Sharing out the kinetic energy in H₆⁵⁺ as a pentagonal pyramid

Nuclei 1–5 (charge 1) are at height z = 0, 1.02 from the z axis, at azimuths 0°, 72°, …, 288°; nucleus 6 (charge 1) is at (0,0,1.2). They are held fixed. An electron in ℝ³, at distances r₁, …, r₆ from them, has H = −½Δ − 1/r₁ − … − 1/r₆ in atomic units. How well do fragments of fewer than 6 nuclei bound its ground energy E from below?

Bounds are rounded outwards (lower ones down, upper ones up). Gaps, and the percentages of them closed, come from the printed bounds.

The point group C₅v makes the sites within {1–5} equivalent. The distances are
site | to 1 | to 2 | to 3 | to 4 | to 5 | to 6
1 | 0 | 1.20 | 1.94 | 1.94 | 1.20 | 1.57
6 | 1.57 | 1.57 | 1.57 | 1.57 | 1.57 | 0

If H is an average of Hamiltonians with charges on fewer sites, E is at least the average of their ground energies, since H's ground state is a trial state for each of these fragments. If each fragment's weight is shared among its images under C₅v, it's enough to match the total charges 5 on {1–5} and 1 on {6}. Single atoms do best with charge 6 each and the weights 5/6 and 1/6, which gives E ≥ −18. For more sites, a search with linear programs picks weights, and charges in steps of 0.5. Pairs are certified in spheroidal coordinates, larger fragments by Birman–Schwinger.

With nearest-neighbour pairs:
−½Δ − 3/r₁ − 3/r₂ (sites 1.20 apart) ≥ −7.523, weight 2/3
−½Δ − 3/r₁ − 3/r₆ (sites 1.57 apart) ≥ −6.669, weight 1/3
The charges add up: (2/3)(6) + (1/3)(3) = 5 on {1–5}; (1/3)(3) = 1 on {6}. So E ≥ −(2/3)(7.523) − (1/3)(6.669) ≥ −7.239.

With all pairs:
−½Δ − 3/r₁ − 3/r₃ (sites 1.94 apart) ≥ −6.170, weight 2/3
−½Δ − 3/r₁ − 3/r₆ (sites 1.57 apart) ≥ −6.669, weight 1/3
The charges add up: (2/3)(6) + (1/3)(3) = 5 on {1–5}; (1/3)(3) = 1 on {6}. So E ≥ −(2/3)(6.170) − (1/3)(6.669) ≥ −6.337.

With triples:
−½Δ − 2/r₁ − 2/r₂ − 2.5/r₄ (sites 1.20, 1.94, 1.94 apart) ≥ −5.534, weight 2/5
−½Δ − 2/r₁ − 2/r₃ − 1.5/r₆ (sites 1.94, 1.57, 1.57 apart) ≥ −4.373, weight 2/5
−½Δ − 2/r₁ − 2/r₃ − 2/r₆ ≥ −4.934, weight 1/5
The charges add up: (2/5)(6.5) + (2/5)(4) + (1/5)(4) = 5 on {1–5}; (2/5)(1.5) + (1/5)(2) = 1 on {6}. So E ≥ −(2/5)(5.534) − (2/5)(4.373) − (1/5)(4.934) ≥ −4.950.

With quadruples:
−½Δ − 1.5/r₁ − 1/r₂ − 1/r₃ − 1.5/r₄ (sites 1.20, 1.94, 1.94, 1.20, 1.94, 1.20 apart) ≥ −3.702, weight 1/3
−½Δ − 1.5/r₁ − 1.5/r₂ − 2/r₄ − 1.5/r₆ (sites 1.20, 1.94, 1.57, 1.94, 1.57, 1.57 apart) ≥ −5.047, weight 2/3
The charges add up: (1/3)(5) + (2/3)(5) = 5 on {1–5}; (2/3)(1.5) = 1 on {6}. So E ≥ −(1/3)(3.702) − (2/3)(5.047) ≥ −4.599.

All 6 nuclei together, with 17 Sturmian shells each, give −4.3623 ≤ E ≤ −4.3611 in 1.8 s. Gaps are measured from −4.3611.
fragments | site sets tried | lower | gap/(−E) | previous gap closed | added time
atoms | 2 | −18 | 313% | – | –
nearest-neighbour pairs | 2 | −7.239 | 66% | 79% | 90 ms
all pairs | 3 | −6.337 | 45% | 31% | 70 ms
triples | 4 | −4.950 | 14% | 70% | 9.5 s
quadruples | 3 | −4.599 | 5.5% | 60% | 11 s

By weight, the chosen pairs are 1.82 apart, against 1.57 over all 15 pairs. Searching again without one pair and its equivalents takes −6.337 to −7.472 for {1,6} and −7.239 for {1,3}. The pair bound lets each fragment choose its own state, with these uncertified moments:
state | ⟨−½Δ⟩ | ⟨1/r⟩ at 1–5 | ⟨1/r⟩ at 6
{1,3}, charges 3, 3 | 4.10 | 1.71 | –
{1,6}, charges 3, 3 | 3.94 | 1.77 | 1.77
all 6 | 1.1 | 0.906 | 0.882
On average they pay 4.05 of kinetic energy for 10.4 of attraction, where the real state pays 1.1 for 5.5.

The nuclei repel by at least 9.921, so the −7.239 from nearest-neighbour pairs, unlike the atoms' bound, puts this geometry above −0.5, the energy of hydrogen and 5 distant bare nuclei.